Closed-form bounds for a benzenoid C₃₄H₂₀ hydrocarbon of eight rings in the Hubbard model

The molecule is C₃₄H₂₀, with the SMILES c1ccc2cc3c(ccc4ccc5c6cc7ccccc7cc6c6ccccc6c5c43)cc2c1. Its 34 carbons, numbered in that order, have one π orbital each, and the 41 bonds are 1–2–…–31, 32–33–34, 1–34, 4–33, 6–31, 7–32, 10–31, 13–30, 14–23, 16–21 and 24–29. The Hamiltonian is H = −t Σ hᵢⱼ + U Σ nᵢ↑nᵢ↓, where hᵢⱼ = Σσ (c†ᵢσ cⱼσ + h.c.) hops along a bond. Here t = 1 and U = 1, so energies are in units of t.

We bracket E₀, the lowest energy of this finite lattice model with 34 π electrons, from the bond graph and its spectrum. Working figures are rounded, while bounds come from interval arithmetic.

Bounds are rounded outwards (lower ones down, upper ones up), and working figures to the nearest. Gaps and percentages come from the printed bounds.

The graph is bipartite, with the 17 atoms 1, 3, 5, 7, 9, 11, 13, 15, 17, 19, 21, 23, 25, 27, 29, 31 and 33 on one sublattice and 17 on the other, so by Lieb's theorem the ground state has spin 0. Its adjacency matrix A has no zero eigenvalues, and the eigenvalues are ±x, where y = x² solves y¹⁷ − 41y¹⁶ + 758y¹⁵ − … − 2116 = 0. So x = 2.6166, 2.4247, 2.2298, 2.0948, 1.8563, 1.6779, 1.5281, 1.4142, 1.3202, 1.2476, 1.1725, 1.0653, 1, 0.7827, 0.6917, 0.4868 and 0.4253. Dropping the repulsion gives E₀ ≥ −2Σx ≥ −48.069.

Langer and Mattis's bound splits H − 8.5 by spin, into two copies of Tσ + 0.25Σsᵢ(nᵢσ − ½), where Tσ is one spin's hopping and sᵢ = 2nᵢ,−σ − 1 = ±1 is conserved. With s the diagonal matrix of those signs, each is at least −½tr√(A² + 0.0625 − 0.25(As + sA)). Changing sign on one sublattice reverses only the last term, so by concavity it can be dropped:
E₀ ≥ 8.5 − tr√(A² + 0.0625) ≈ 8.5 − 2(2.6285 + 2.4376 + 2.2438 + 2.1097 + 1.8731 + 1.6964 + 1.5484 + 1.4361 + 1.3437 + 1.2724 + 1.1989 + 1.0942 + 1.0308 + 0.8217 + 0.7355 + 0.5472 + 0.4933) = −40.5226, and the certified bound is E₀ ≥ −40.523.

Counting closed walks avoids the eigenvalues. From tr A² = 82, Jensen's inequality gives E₀ ≥ 8.5 − 34√(41/17 + 0.0625) ≥ −44.982. The graph has 41 bonds, 62 two-bond paths, 95 three-bond paths, 14 three-armed stars and eight 6-cycles, so tr A⁴ = 2×41 + 4×62 = 330 and tr A⁶ = 2×41 + 12×62 + 6×95 + 12×14 + 12×8 = 1660. The Gauss rule with these moments of y = x² has nodes at the roots of 1124y² − 7345y + 6805, 1.11763 and 5.41707, with weights 23.76596 and 10.23404. It can only overestimate √(y + 0.0625), whose fourth derivative is negative, so E₀ ≥ −41.275, which recovers 83% of the 4.459 that Jensen lost.

From above, the free determinant has double occupancy 1/4 on each atom, so E₀ ≤ 8.5 − 2Σx ≤ −39.568.

The free determinant Φ can also be mixed with Σ(nᵢ↑ − ½)(nᵢ↓ − ½)Φ. Φ's bond orders pᵢⱼ = (sign A)ᵢⱼ run from 0.424 on 23–24 to 0.778 on 8–9. Before rounding, they have Σp⁴ = 5.679 over all pairs and Σp³ = 8.830 over bonds. By Wick's theorem the new state has norm² v = (34 + 2×5.679)/16 = 2.835, and lies (48.069 + 2×8.830)/(4v) = 5.796 above Φ. This two-state mixture has about −39.569 + 2.898 − √(2.898² + v), and gives E₀ ≤ −40.022.

With the two-state mixture, −40.523 ≤ E₀ ≤ −40.022, a gap of 1.3% of that state's binding energy from separate atoms. Redoing the closed-form constructions at other U gives:

U | E₀ ≥ | ≤ free determinant | ≤ two-state mixture | gap to the best of these
0.25 | −46.006 | −45.943 | −45.974 | 0.070%
0.5 | −44.063 | −43.818 | −43.938 | 0.28%
2 | −34.643 | −31.068 | −32.613 | 6.2%
3 | −30.020 | −22.568 | −25.494 | 18%
4 | −26.331 | −14.068 | −18.502 | 42%